Casimir bounds for Fe₁₃ as a ring of 13 with second-neighbour bonds

All 13 sites are Fe³⁺ (s = 5/2). H = Σ J Sᵢ·Sⱼ over 26 bonds (model values, cm⁻¹):
J = 60 on 1–3, 1–12, 2–4, 2–13, 3–5, 4–6, 5–7, 6–8, 7–9, 8–10, 9–11, 10–12, 11–13
J = 40 on 1–2, 1–13, 2–3, 3–4, 4–5, 5–6, 6–7, 7–8, 8–9, 9–10, 10–11, 11–12, 12–13
Bound E₀, the lowest of its 1.3×10¹⁰ energies, by splitting H into solvable pieces.

Bounds, including those in the coupled state's steps, are rounded outwards (lower ones down, upper ones up). Gaps, the slack and its shares come from the printed numbers.

If H is a sum of pieces, E₀ is at least the sum of their lowest eigenvalues. S(A) sums the spins on the sites A, so S(A)² = Σ s(s+1) + 2Σ Sᵢ·Sⱼ. Two such spins of sizes a and b, coupled to c (written a ⊗ b → c), have S(A)·S(B) = [c(c+1) − a(a+1) − b(b+1)]/2. Images are under the 26 symmetries generated by (2 13)(3 12)(4 11)(5 10)(6 9)(7 8) and (1 2 3 4 5 6 7 8 9 10 11 12 13).

Minimizing each bond, E₀ ≥ −13×40×(5/2)×(5/2 + 1) − 13×60×(5/2)×(5/2 + 1) = −11375. That would need S₁·S(2,3,12,13) = −4×8.75 = −35, below its minimum −27.5.

A star is a site with some of its neighbours. A linear program shares the couplings among stars:
  10 S₁·S(2,3,12,13) ≥ −10×(5/2)×(10 + 1) = −275 [13 images]
  10 S₁·S(2,3,12) ≥ −10×(5/2)×(15/2 + 1) = −212.5 [26 images]
Pairs in several pieces get their full J: 4×10 = 40 on 1–2; 6×10 = 60 on 1–3 (and pairs equivalent by symmetry). So E₀ ≥ −13×275 − 26×212.5 = −9100. No weights do better: ⟨Sᵢ·Sⱼ⟩ = −6.25 on 1–2; −7.5 on 1–3 (and images) obeys all such inequalities at this energy. But it makes S(1,2,3)² = 26.25 + 2×(−2×6.25 − 7.5) = −13.75, below its minimum 0.75.

Adding triangles:
  20 S₁·S(3,12) ≥ −20×(5/2)×(5 + 1) = −300 [13 images]
  10 S(1,2,3)² ≥ 10×(1/2)×(3/2) = 7.5 [13 images]
Pairs in several pieces get their full J: 2×20 = 40 on 1–2; 3×20 = 60 on 1–3 (and pairs equivalent by symmetry). Subtract the squares' s(s+1) terms, 390×8.75 = 3412.5. So E₀ ≥ −13×300 + 13×7.5 − 3412.5 = −7215. Bicliques such as S(1,2)·S(3,13) gain nothing.

S(A)², S(B)² and S(A)·S(B) commute, so mixed pieces are solvable too, bonded or not:
  −0.4 S(1,2,4)·S(5,11,13) + 0.1 S(1,2,4)² + 0.3 S(5,11,13)² is least at 1/2 ⊗ 1/2 → 1: −0.4×0.25 + 0.1×0.75 + 0.3×0.75 = 0.2 [26 images]
  −3.4 S(1,3)·S(4,6,11,13) + 2.2 S(1,3)² + S(4,6,11,13)² is least at 0 ⊗ 0 → 0: −3.4×0 + 2.2×0 + 0 = 0 [13 images]
  −3 S(1,7)·S(8,10,11,13) + 0.8 S(1,7)² + 1.8 S(8,10,11,13)² is least at 5 ⊗ 4 → 9: −3×20 + 0.8×30 + 1.8×20 = 0 [13 images]
  18.4 S₁·S(2,3,12,13) + 3.4 S(2,3,12,13)² is least at 5/2 ⊗ 6 → 7/2: 18.4×(−17.5) + 3.4×42 = −179.2 [13 images]
  −0.4 S₁·S₅ ≥ −0.4×(5/2)×(5/2) = −2.5 [13 images]
Pairs in several pieces get their full J: 2×18.4 + 2×6.8 + 3.6 + 2×0.2 − 4×0.4 − 2×3 − 2×3.4 = 40 on 1–2; 2×18.4 + 6.8 + 4.4 + 2×3.6 + 2×2 + 2×0.6 + 2×0.2 − 2×0.4 = 60 on 1–3; 2×6.8 + 2×3.6 + 2×0.2 − 4×0.4 − 2×3 − 4×3.4 = 0 on 1–4; 6.8 + 2 − 7×0.4 − 2×3 = 0 on 1–5; 3.6 + 2 + 2×0.6 − 2×3.4 = 0 on 1–6; 2×2 + 1.6 + 2×0.6 − 2×0.4 − 2×3 = 0 on 1–7 (and pairs equivalent by symmetry). Subtract the squares' s(s+1) terms, 431.6×8.75 = 3776.5. So E₀ ≥ 26×0.2 − 13×179.2 − 13×2.5 − 3776.5 = −6133.4.

Any state's mean energy bounds E₀ from above. A collinear state with 2, 3, 6, 7, 10, 11 down frustrates 1–12, 1–13, 2–3, 4–5, 6–7, 8–9, 10–11, 12–13 and gives −12×375 − 6×250 + 7×250 + 375 = −3875. In a coupled state Sᵢ acts as gᵢS(A) (projection theorem), with g = 1 at first. Joining A to B adds the energy K times the product S(A)·S(B), where K = Σ J gᵢgⱼ over the bonds between them:
  Align S(2,10) to 5: g = 1/2.
  Align S(4,8) to 5: g = 1/2.
  Align S(9,12,13) to 15/2: g = 1/3, inner bonds 40×6.25 = 250.
  S₅ with S₇, 5/2 ⊗ 5/2 → 2: product (6 − 8.75 − 8.75)/2 = −5.75, K = 60, energy −345; g scales by 1/2 and 1/2.
  S₁ with S(5,7), 5/2 ⊗ 2 → 9/2: product (24.75 − 8.75 − 6)/2 = 5, K = 0, energy 0; g scales by (8.75 + 5)/24.75 = 5/9 and 4/9.
  S(4,8) with S₆, 5 ⊗ 5/2 → 5/2: product (8.75 − 30 − 8.75)/2 = −15, K = 2×60×(1/2) = 60, energy −900; g scales by (30 − 15)/8.75 = 12/7 and −5/7.
  S(2,10) with S(4,6,8), 5 ⊗ 5/2 → 5/2: product (8.75 − 30 − 8.75)/2 = −15, K = 2×60×(1/2)×(6/7) = 360/7, energy −5400/7; g scales by (30 − 15)/8.75 = 12/7 and −5/7.
  S(1,5,7) with S(2,4,6,8,10), 9/2 ⊗ 5/2 → 7: product (56 − 24.75 − 8.75)/2 = 11.25, K = 40×(5/9)×(6/7) + 2×40×(−30/49)×(2/9) + 2×40×(2/9)×(25/49) = 7600/441, energy 9500/49; g scales by (24.75 + 11.25)/56 = 9/14 and 5/14.
  S(9,12,13) with S₁₁, 15/2 ⊗ 5/2 → 5: product (30 − 63.75 − 8.75)/2 = −21.25, K = 2×60×(1/3) + 40×(1/3) = 160/3, energy −3400/3; g scales by (63.75 − 21.25)/30 = 17/12 and −5/12.
  S₃ with S(9,11,12,13), 5/2 ⊗ 5 → 15/2: product (63.75 − 8.75 − 30)/2 = 12.5, K = 0, energy 0; g scales by (8.75 + 12.5)/63.75 = 1/3 and 2/3.
  S(1,2,4…8,10) with S(3,9,11,12,13), 7 ⊗ 15/2 → 1/2: product (0.75 − 56 − 63.75)/2 = −59.5, K > 34.3726, energy < −2045.16.
So E₀ ≤ 250 − 345 − 900 − 5400/7 + 9500/49 − 3400/3 − 2045.16 < −4751.0, with S = 1/2.

method | certified E₀ | relative gap to −5531.4
26 bonds | ≥ −11375.0 | 106%
+ 143 stars | ≥ −9100.0 | 65%
+ 13 triangles | ≥ −7215.0 | 30%
+ 13 bicliques | ≥ −7215.0 | 30%
78 pieces as above | ≥ −6133.4 | 11%
best mixed pieces found on pairs, ≤ 6 connected sites, stars or bicliques (<0.1 s) | ≥ −6089.9 | 10%
SDP, ⟨O†O⟩ ≥ 0 for O linear in the spins (6 moments, <0.1 s) | ≥ −6722.1 | 22%
SDP, O quadratic (153 moments, 0.2 s) | ≥ −5656.2 | 2.3%
collinear | ≤ −3875.0 | 30%
coupled | ≤ −4751.0 | 14%
matrix-product state (80 multiplets kept, S = 1/2, 6 s) | ≤ −5531.4 | 0

Uncertified ⟨Sᵢ·Sⱼ⟩, averaged over images, in the matrix-product state (coupled state in brackets): −2.22 (−0.08) on 1–2, −5.61 (−6.04) on 1–3. The last split's slack, −5531.4 + 6133.4 = 602, divides among its pieces by how far their means in that state (from unrounded correlations) exceed their minima:
piece | mean | minimum | share with images
−3.4 S(1,3)·S(4,6,11,13) + 2.2 S(1,3)² + S(4,6,11,13)² | 14 | 0 | 30%
18.4 S₁·S(2,3,12,13) + 3.4 S(2,3,12,13)² | −165.8 | −179.2 | 29%
−3 S(1,7)·S(8,10,11,13) + 0.8 S(1,7)² + 1.8 S(8,10,11,13)² | 11.3 | 0 | 24%
−0.4 S(1,2,4)·S(5,11,13) + 0.1 S(1,2,4)² + 0.3 S(5,11,13)² | 3.0 | 0.2 | 12%
−0.4 S₁·S₅ | −0.4 | −2.5 | 5%